Grand potential of free fermions on the diamond lattice with second neighbours at T = 1/2

The infinite diamond lattice with second neighbours has sites A and B in each cell (r₁,r₂,r₃). With a bare letter meaning cell 0, the bonds of type 1 are the translates of A–B, A–B(−1,0,0), A–B(0,−1,0) and A–B(0,0,−1); those of type 2 are the translates of A–A(1,0,0), A–A(0,1,0), A–A(0,0,1), A–A(1,−1,0), A–A(1,0,−1), A–A(0,1,−1), B–B(1,0,0), B–B(0,1,0), B–B(0,0,1), B–B(1,−1,0), B–B(1,0,−1) and B–B(0,1,−1). Spinless fermions hop with the one-particle matrix h, whose elements are −2 on type 1 and −1 on type 2, at zero chemical potential. With Boltzmann's constant 1, bound W = −T ln 2 − Ω, where Ω is the grand potential per site.

Bounds are rounded outwards (lower ones down, upper ones up), and the gaps between them come from the printed numbers.

Over h's eigenvalues ε, Ω = ⟨ε⟩/2 − T⟨ln 2cosh(ε/2T)⟩. So W is the mean of g(x) = (1/2) ln cosh(√x) over the spectrum of x = h². As a sum of T ln(1 + x/ν²) over Matsubara frequencies ν, g has derivatives of alternating sign. The largest absolute row sum of h is 20, so x ≤ 400.

Summing the squares in a row of hᵏ gives the diagonal of h²ᵏ.
h²: 4×2² + 12×1² = 28; h⁴: 28² + 4×12² + 24×8² + 18×4² + 24×2² + 12×1² = 3292; h⁶: 4×200² + 192² + 12×141² + 12×100² + 6×72² + 12×62² + 24×42² + 16×36² + 12×24² + 24×18² + 12×12² + 24×9² + 20×6² + 48×3² + 12×1² = 715264.

For k = 0, 1, …, the moments mₖ = ⟨xᵏ⟩ begin 1, 28, 3292, 715264, 189366940, 54953316208, 16880375842624. The means of (400 − x)xᵏ begin 372, 7908, 601536, 96738660, 20793459792, 5100950640576.

A Gauss, Radau or Lobatto rule replaces the spectrum by a few weighted nodes with the same moments up to order K, fixing none, one or both ends of x's range as nodes. The others are the roots of a polynomial that is orthogonal under the weight which vanishes at those ends. The rule integrates a Hermite interpolant of g, whose remainder has one sign, so rules with a node at 0 give lower bounds and the others upper bounds.
K = 1: Lobatto gives (93/100) g(0) + (7/100) g(400), so W ≥ 0.675.
   Gauss gives g(28), so W ≤ 2.300.
K = 2: Radau gives (627/823) g(0) + (196/823) g(823/7), so W ≥ 1.208.
   Radau gives 0.9822 g(659/31) + 0.01780 g(400) ≈ 1.924 + 0.172, so W ≤ 2.096.
K = 3: Lobatto gives 0.6701 g(0) + 0.32093 g(76.067) + 0.008969 g(400) ≈ 0 + 1.2883 + 0.0866, so W ≥ 1.374.
   Gauss, from the roots of 209x² − 51924x + 765844, gives 0.943523 g(15.7475) + 0.05648 g(232.7) ≈ 1.5453 + 0.4112, so W ≤ 1.957.
K = 4: Radau, from the roots of x² − 320.74x + 12165, gives 0.5324 g(0) + 0.43566 g(43.95) + 0.031986 g(276.8) ≈ 0 + 1.293 + 0.255, so W ≥ 1.548.
   Radau, from the roots of x² − 193.691x + 2500.47, gives 0.92081 g(13.908) + 0.074849 g(179.78) + 0.0043413 g(400) ≈ 1.398 + 0.476 + 0.042, so W ≤ 1.916.

Gaps are relative to the last row's midpoint, W ≈ 1.78, and some odd K are skipped.
K | W ≥ | W ≤ | gap/W
5 | 1.620 | 1.881 | 15%
6 | 1.680 | 1.864 | 10%
7 | 1.706 | 1.845 | 7.8%
8 | 1.727 | 1.832 | 5.9%
10 | 1.745 | 1.810 | 3.7%
12 | 1.756 | 1.797 | 2.3%
14 | 1.763 | 1.790 | 1.5%
These rules and 14 exact moments took 0.5 s. The high-temperature series begins 7 − 823/6 + 357632/45 − 22994557/36 ≈ −630920, with growing terms. At K = 8, knowing only x ≤ 800 gives W ≤ 1.841, and having no ceiling W ≤ 1.845, which multiply the gap by 1.1 and 1.1.

Now reverse the hopping's sign on the A–B(0,0,−1) and B–B(0,1,−1) bonds.
At A, h²: 4×2² + 12×1² = 28; h⁴: 28² + 12×8² + 22×4² + 24×2² + 12×1² = 2012.
At B, h²: 4×2² + 12×1² = 28; h⁴: 28² + 8×8² + 26×4² + 24×2² + 12×1² = 1820.
The moments become 1, 28, 1916, 189376, 23286428, 3277823728, …, first differing at m₂. With the same K for both models, it takes K = 9 to prove that this lowers Ω, by W ≥ 1.826 against the old bound, W ≤ 1.819.